Grand potential of free fermions on the sodalite net at T = 1

The infinite sodalite net has sites A to F in each cell (r₁,r₂,r₃). The bonds are A–B, A–C, A–D(1,0,0), A–E(0,0,−1), B–C(0,1,0), B–D, B–F(0,0,−1), C–E, C–F(1,0,0), D–E(0,1,0), D–F, E–F and their translates, where a bare letter means cell 0. Spinless fermions hop with the one-particle matrix h, whose elements are −1 on every bond, with site energies 2 on A and 0 on B, C, D, E, F measured from the chemical potential. With Boltzmann's constant 1, bound W = 1/6 − T ln 2 − Ω, where Ω is the grand potential per site.

Bounds are rounded outwards (lower ones down, upper ones up), and the gaps between them come from the printed numbers.

Over h's eigenvalues ε, Ω = ⟨ε⟩/2 − T⟨ln 2cosh(ε/2T)⟩. So W is the mean of g(x) = ln cosh((1/2)√x) over the spectrum of x = h². As a sum of T ln(1 + x/ν²) over Matsubara frequencies ν, g has derivatives of alternating sign. The absolute entries of h map the site weights (2, 1, 1, 1, 1, 1) to (8, 5, 5, 5, 5, 4), at most 5 times as much, so x ≤ 25.

Summing the squares in a row of hᵏ gives the diagonal of h²ᵏ.
At A, h²: 2² + 4×1² = 8; h⁴: 8² + 6×2² + 8×1² = 96; h⁶: 24² + 4×12² + 2×4² + 20×2² + 8×1² = 1272; h⁸: 96² + 4×32² + 2×28² + 8×17² + 22×4² + 16×3² + 8×2² + 8×1² = 17728.
At B, C, D and E, h²: 4×1² = 4; h⁴: 4² + 3×2² + 8×1² = 36; h⁶: 12² + 3×8² + 18×2² + 8×1² = 416; h⁸: 36² + 32² + 24² + 20² + 4×17² + 4×13² + 8×4² + 16×3² + 20×2² + 8×1² = 5488.
At F, h²: 4×1² = 4; h⁴: 4² + 2×2² + 8×1² = 32; h⁶: 4×8² + 2×4² + 12×2² + 8×1² = 344; h⁸: 32² + 2×28² + 8×13² + 14×4² + 16×3² + 8×2² + 8×1² = 4352.

For k = 0, 1, …, the moments mₖ = ⟨xᵏ⟩ begin 1, 14/3, 136/3, 1640/3, 22016/3, 315904/3, 4757128/3, 74429936/3. The means of (25 − x)xᵏ begin 61/3, 214/3, 1760/3, 6328, 234496/3, 1046824.

A Gauss, Radau or Lobatto rule replaces the spectrum by a few weighted nodes with the same moments up to order K, fixing none, one or both ends of x's range as nodes. The others are the roots of a polynomial that is orthogonal under the weight which vanishes at those ends. The rule integrates a Hermite interpolant of g, whose remainder has one sign, so rules with a node at 0 give lower bounds and the others upper bounds.
K = 1: Lobatto gives (61/75) g(0) + (14/75) g(25), so W ≥ 0.338.
   Gauss gives g(14/3), so W ≤ 0.497.
K = 2: Radau gives (53/102) g(0) + (49/102) g(68/7), so W ≥ 0.436.
   Radau gives 0.9461 g(214/61) + (212/3933) g(25) ≈ 0.3655 + 0.0978, so W ≤ 0.464.
K = 3: Lobatto gives 0.4664 g(0) + 0.5170267 g(880/107) + 0.01658 g(25) ≈ 0 + 0.41156 + 0.03007, so W ≥ 0.4416.
   Gauss, from the roots of 53x² − 754x + 1116, gives 0.7251 g(1.678) + 0.2749 g(12.55) ≈ 0.14251 + 0.30423, so W ≤ 0.4468.
K = 4: Radau, from the roots of 279x² − 5324x + 19036, gives 0.3592 g(0) + 0.4719 g(4.766) + 0.168886 g(14.3167) ≈ 0 + 0.2384 + 0.2062, so W ≥ 0.4446.
   Radau, from the roots of 15391x² − 195346x + 241244, gives 0.6769 g(1.386) + 0.31761 g(11.306) + 0.005496 g(25) ≈ 0.1111 + 0.3246 + 0.0100, so W ≤ 0.4457.
K = 5: Lobatto, from the roots of 60311x² − 1048144x + 3270044, gives 0.331564 g(0) + 0.460397 g(4.07565) + 0.206103 g(13.3033) + 0.00193582 g(25) ≈ 0 + 0.20302 + 0.23831 + 0.00351, so W ≥ 0.44484.
   Gauss, from the roots of 5129x³ − 123318x² + 711928x − 535768, gives 0.56345 g(0.88251) + 0.32994 g(7.6129) + 0.106614 g(15.5478) ≈ 0.059997 + 0.246745 + 0.138341, so W ≤ 0.44509.

Gaps are relative to the last row's midpoint, W ≈ 0.445, and K = 9 is skipped.
K | W ≥ | W ≤ | gap/W
6 | 0.444959 | 0.445021 | 0.014%
7 | 0.444971 | 0.444985 | 0.0031%
8 | 0.4449789 | 0.4449822 | 0.00074%
10 | 0.44498000 | 0.44498022 | 4.9×10⁻⁵%
These rules and 14 exact moments took 1 s. The high-temperature series begins 7/12 − 17/72 + 41/216 − 731/3780 ≈ 0.3437. Over a range of T, K = 8 gives:
T | W ≥ | W ≤
4 | 0.142318 | 0.142319
2 | 0.266908 | 0.266909
1 | 0.444978 | 0.444983
1/2 | 0.62095 | 0.62150
1/4 | 0.7418 | 0.7491

Now reverse the hopping's sign on the B–C(0,1,0) and B–D bonds.
At A, h²: 2² + 4×1² = 8; h⁴: 8² + 6×2² + 8×1² = 96; h⁶: 24² + 4×12² + 2×4² + 16×2² + 8×1² = 1256.
At B, C, D and E, h²: 4×1² = 4; h⁴: 4² + 3×2² + 8×1² = 36; h⁶: 12² + 3×8² + 14×2² + 8×1² = 400.
At F, h²: 4×1² = 4; h⁴: 4² + 2×2² + 8×1² = 32; h⁶: 4×8² + 2×4² + 8×2² + 8×1² = 328.
The moments become 1, 14/3, 136/3, 1592/3, 20224/3, 89728, …, first differing at m₃. With the same K for both models, it takes K = 5 to prove that this raises Ω, by W ≤ 0.44414 against the old bound, W ≥ 0.44484.